Ising model on the hcp lattice, with J₁, J₁′, J₄ and Y

The infinite hcp lattice consists of the integer points (x, y, z) with x − y ≡ 0 mod 3 for even z and x − y ≡ 1 mod 3 for odd z, with metric R² = x² + xy + y² + 2z². Each site has a spin σ = ±1, and H = Σ J σᵢσⱼ + Σ Y σᵢσⱼσₖσₗ, counting each pair once, with couplings labelled by symmetry class. Y acts on every image of the tetrahedron (0,0,0), (1,1,0), (−1,2,0), (1,0,1) (6 per site).

class | R² | example | pairs per site
1 | 3 | (0,0,0) to (1,1,0), Δz = 0 | 3
1′ | 3 | (0,0,0) to (1,0,1), Δz = ±1 | 3
4 | 9 | (0,0,0) to (2,1,1), Δz = ±1 | 6

Bound the ground-state energy per site, E₀, for (J₁, J₁′, J₄, Y) = (4, 2, −1, −1), (6, −1, −1, −1), (6, −6, 3, −1), (4, 1, 1, −1) and (3, 3, 2, −1).

With spatial averages C = ⟨σᵢσⱼ⟩ and U = ⟨σᵢσⱼσₖσₗ⟩, the energy per site is E = 3J₁C₁ + 3J₁′C₁′ + 6J₄C₄ + 6YU. An inequality that holds in every state of a small cluster can be averaged over all the cluster's symmetry images. That makes it a linear constraint on these moments in any configuration, periodic or not. Below, a, b, c, … are the values on a cluster's sites, in order, and brackets give the classes of their pairs. Each step adds a constraint that the last optimum violates, and minimizes E again. The steps were picked from a wider search, with the final certificate known.

For (4, 2, −1, −1), E = 12C₁ + 6C₁′ − 6C₄ − 6U. Term by term, E ≥ −30 at the moments (C₁, C₁′, C₄, U) = (−1, −1, 1, 1).
On the equilateral triangle a (0,0,0), b (1,1,0), c (−1,2,0) [all pairs in class 1], ⟨(a+b+c)²⟩ = 3 + 6C₁ ≥ 1, as the sum is odd, so L₁ = 1 + 3C₁ ≥ 0. It was −2 at the last optimum; now linear programming gives E ≥ −22 at (−1/3, −1, 1, 1).
On the triangle a (0,0,0), b (−1,2,0), c (2,1,1) [ab in class 1; ac, bc in 4], (a+b−c)² ≥ 1 gives L₂ = 1 + C₁ − 2C₄ ≥ 0. It was −4/3; now E ≥ −18 at (−1/3, −1, 1/3, 1).
On (0,0,0), (1,1,0), (1,0,1) [ab in 1; ac, bc in 1′], (a+b+c)² ≥ 1 gives L₃ = 1 + C₁ + 2C₁′ ≥ 0. It was −4/3; now E ≥ −14 at (−1/3, −1/3, 1/3, 1).
On a (0,0,0), b (1,1,0), c (−1,2,0), d (1,0,1), e (0,2,1), add these lines, whose means follow the arrows:
  de → C₁
  −(abcd + abce) → −2U
Over 2⁵ states the least sum is −1, so L₄ = 1 + C₁ − 2U ≥ 0. It was −4/3; now E ≥ −10 at (−1/3, −1/3, 1/3, 1/3).
The certificate is E + 10 = L₁ + 3L₂ + 3L₃ + 3L₄, in which no term is negative. From above, a search of periodic cells suggests σ = −1 only where y + 2z ≡ 0, 1 mod 4 (8-site cell). Per cell 16 of 24, 16 of 24 and 16 of 48 pairs are antiparallel, which matches the optimum, so E₀ = −10.
Relative to the ordering energy (a uniformly random configuration’s energy minus this one’s), 10, the gap went 200%, 120%, 80%, 40%, 0, and dropping one constraint reopens it to 20% (L₁), 40% (L₂), 40% (L₃) or 40% (L₄). For general couplings the multipliers are (2J₁ − J₁′ + 2J₄ + 2Y)/2 on L₁, −3J₄ on L₂, 3J₁′/2 on L₃ and −3Y on L₄. Varying J₄ alone, the proof holds for −2 ≤ J₄ ≤ 0.

For (6, −1, −1, −1), E = 18C₁ − 3C₁′ − 6C₄ − 6U. With L₁ to L₄, E ≥ −13 at (−1/3, 1, 1/3, 1/3).
On the sites of L₃, (a+b−c)² ≥ 1 gives L₅ = 1 + C₁ − 2C₁′ ≥ 0. It was −4/3; now E ≥ −11 at (−1/3, 1/3, 1/3, 1/3).
The certificate is E + 11 = (7/2)L₁ + 3L₂ + 3L₄ + (3/2)L₅. Take σ = −1 only where x + y + z ≡ 0 mod 2 (4-site cell). Per cell 8 of 12, 4 of 12 and 8 of 24 pairs are antiparallel, which matches the optimum, so E₀ = −11.
Relative to the ordering energy, 11, the gap went 18%, 0, and dropping one constraint reopens it to 64% (L₁), 36% (L₂), 36% (L₄) or 18% (L₅). The simpler choice of σ = +1 everywhere has moments (1, 1, 1, 1), so the certificate's nonzero term is L₁ = 4, and it lies (7/2)·4 = 14 above the lower bound.

For (6, −6, 3, −1), E = 18C₁ − 18C₁′ + 18C₄ − 6U. With L₁ to L₅, E ≥ −32 at (−1/3, 1/3, −1, 1/3).
On the sites of L₂, (a+b+c)² ≥ 1 gives L₆ = 1 + C₁ + 2C₄ ≥ 0. It was −4/3; now E ≥ −24 at (1, 1, −1, 1).
On (0,0,0), (1,1,0), (0,−1,1) [ab in 1; ac in 1′; bc in 4], (b+c−a)² ≥ 1 gives L₇ = 1 − C₁ − C₁′ + C₄ ≥ 0. It was −2; now E ≥ −21 at (0, 1/2, −1/2, 1/2).
On a (0,0,0), b (1,1,0), c (−1,2,0), d (0,3,0), e (1,0,1), f (2,1,1), add:
  2(ab + ac) + bc + cd + ef − bd → 6C₁
  −bf − 2ae − 3be → −6C₁′
  cf + de → 2C₄
  df − ce → 0, in a further class 2, with R² = 6
  −2abce → −2U
Over 2⁶ states the least sum is −4, so L₈ = 2 + 3C₁ − 3C₁′ + C₄ − U ≥ 0. It was −1/2; now E ≥ −240/13 at (1/13, 5/13, −7/13, 7/13).
On a (0,0,0), b (1,1,0), c (−1,2,0), d (0,3,0), e (1,0,1), f (−1,1,1), g (2,1,1), k (0,2,1), add:
  4(ac + ef) − 2(bd + gk) → 4C₁
  −(be + ck) − 2(ae + af + bg + cf + dk) → −12C₁′
  4(ag + cg + de + df) → 16C₄
  4dg − (ak + bf) − 2ce → 0, in class 2
  −(abce + abcf + aefk + cefk) → −4U
Over 2⁸ states the least sum is −12, so L₉ = 3 + C₁ − 3C₁′ + 4C₄ − U ≥ 0. It was −10/13; now E ≥ −120/7 at (−1/7, 3/7, −3/7, −1/7).
The certificate is E + 120/7 = (24/7)L₆ + (30/7)L₈ + (12/7)L₉. Take σ = +1 only where 2x − 4y + 7z ≡ 0, 1, 2, 3, 6, 11 mod 14 (14-site cell). Per cell 24 of 42, 12 of 42 and 60 of 84 pairs are antiparallel, which matches the optimum, so E₀ = −120/7.
Relative to the ordering energy, 120/7, the gap went 87%, 40%, 23%, 7.7%, 0, and dropping one constraint reopens it to 8.9% (L₆), 17% (L₈) or 7.7% (L₉). The simpler choice of σ = −1 only where y ≡ 0, 1 mod 4 (8-site cell) has moments (−1/3, 1/3, −1/3, −1/3), so the certificate's nonzero term is L₉ = 2/3, and it lies (12/7)·(2/3) = 8/7 above the lower bound.

For (4, 1, 1, −1), E = 12C₁ + 3C₁′ + 6C₄ − 6U. With L₁ to L₉, E ≥ −9 at (−1/3, −1/3, −1/3, 1/3).
On the sites of L₉, add:
  4(ac + ef) + 3(ab + bc + ek + fk) + 2(bd + gk) + cd + eg → 26C₁
  2(bg + dk) → 4C₁′
  4(ag + df) + 3(cg + de) → 14C₄
  ak + bf − 2dg → 0, in class 2
  −(abcf + aefk) − 2(abce + abck + befk + cefk) → −10U
Over 2⁸ states the least sum is −14, so L₁₀ = 7 + 13C₁ + 2C₁′ + 7C₄ − 5U ≥ 0. It was −2; now E ≥ −15/2 at (0, −1/2, −1/2, 1/2).
On the sites of L₉, add:
  6(ab + fk) + 4(ac + bc + cd + ef + eg + ek) + 2(bd + gk) → 40C₁
  6(bg + dk) + 3(ae + cf) + 2(be + bk + ck) → 24C₁′
  8(ag + df) + 4(cg + de) → 24C₄
  2ce + ak + bf − 4dg → 0, in class 2
  −2(abcf + aefk) − 3(abce + abck + befk + cefk) → −16U
Over 2⁸ states the least sum is −24, so L₁₁ = 3 + 5C₁ + 3C₁′ + 3C₄ − 2U ≥ 0. It was −1; now E ≥ −7 at (−1/3, −1/9, −1/9, 1/3).
The certificate is E + 7 = (1/10)L₁ + (9/10)L₄ + (3/5)L₁₀ + (3/5)L₁₁. Take σ = −1 only where 2x + 3z ≡ 0, 3, 5 mod 6 (6-site cell). Per cell 12 of 18, 10 of 18 and 20 of 36 pairs are antiparallel, which matches the optimum, so E₀ = −7.
Relative to the ordering energy, 7, the gap went 29%, 7.1%, 0, and dropping one constraint reopens it to 0.92% (L₁), 17% (L₄), 9.5% (L₁₀) or 7.1% (L₁₁). As C₄ = −1/9 − (47/90)L₁ − (11/30)L₄ + (1/5)L₁₀ − (2/15)L₁₁, any configuration within ε of E₀ has −1/9 − (47/9)ε ≤ C₄ ≤ −1/9 + (1/3)ε.

For (3, 3, 2, −1), E = 9C₁ + 9C₁′ + 12C₄ − 6U. With L₁ to L₁₁, E ≥ −18 at (1, −1, −1, 1).
On the tetrahedron a (0,0,0), b (1,1,0), c (−1,2,0), d (1,0,1), add:
  −(ac + bc) → −2C₁
  ad + bd → 2C₁′
  −2abcd → −2U
Over 2⁴ states the least sum is −2, so L₁₂ = 1 − C₁ + C₁′ − U ≥ 0. It was −2; now E ≥ −12 at (1/5, −3/5, −3/5, 1/5).
On a (0,0,0), b (1,1,0), c (−1,2,0), d (0,−1,1), e (1,0,1), add:
  ab + de → 2C₁
  ad + ae + be → 3C₁′
  bd + cd → 2C₄
  −abce → −U
Over 2⁵ states the least sum is −2, so L₁₃ = 2 + 2C₁ + 3C₁′ + 2C₄ − U ≥ 0. It was −4/5; now E ≥ −54/5 at (1/5, −1/5, −3/5, 3/5).
On the regular octahedron a (0,0,0), b (1,1,0), c (−1,2,0), d (1,0,1), e (−1,1,1), f (0,2,1), add:
  ad + ae + bd + bf + ce + cf → 6C₁′
  −2(abcd + abce + abcf + adef + bdef + cdef) → −12U
Over 2⁶ states the least sum is −6, so L₁₄ = 1 + C₁′ − 2U ≥ 0. It was −2/5; now E ≥ −92/9 at (−1/27, −5/27, −13/27, 11/27).
On the sites of L₉, add:
  4(ac + ef) + 2(ab + bc + ek + fk) → 16C₁
  4(bg + dk) + 2(ae + af + cf) + be + ck → 16C₁′
  4(ag + cg + de + df) → 16C₄
  2ce + ak + bf − 4dg → 0, in class 2
  −2(abck + befk) − 3(abce + abcf + aefk + cefk) → −16U
Over 2⁸ states the least sum is −16, so L₁₅ = 1 + C₁ + C₁′ + C₄ − U ≥ 0. It was −1/9; now E ≥ −10 at (1/3, −1/3, −2/3, 1/3).
The certificate is E + 10 = 3L₆ + 2L₁₃ + L₁₄ + 2L₁₅. Take σ = −1 only where 4x − y ≡ 0, 1, 4, 10, 13, 16 mod 18 (12-site cell). Per cell 12 of 36, 24 of 36 and 60 of 72 pairs are antiparallel, which matches the optimum, so E₀ = −10.
Relative to the ordering energy, 10, the gap went 80%, 20%, 8.0%, 2.2%, 0, and dropping one constraint reopens it to 12% (L₆), 10% (L₁₃) or 2.2% (L₁₅). Dropping just L₁₄ costs nothing. For general couplings the multipliers are 6J₄ − 3J₁ on L₆, 2J₁′ + 2J₄ + 2Y − 2J₁ on L₁₃, J₁′ + 4J₄ − 4J₁ − 2Y on L₁₄ and 10J₁ − 4J₁′ − 10J₄ − 4Y on L₁₅. Varying J₄ alone, the proof holds for 7/4 ≤ J₄ ≤ 11/5.

The searches whose results were kept took 2 s.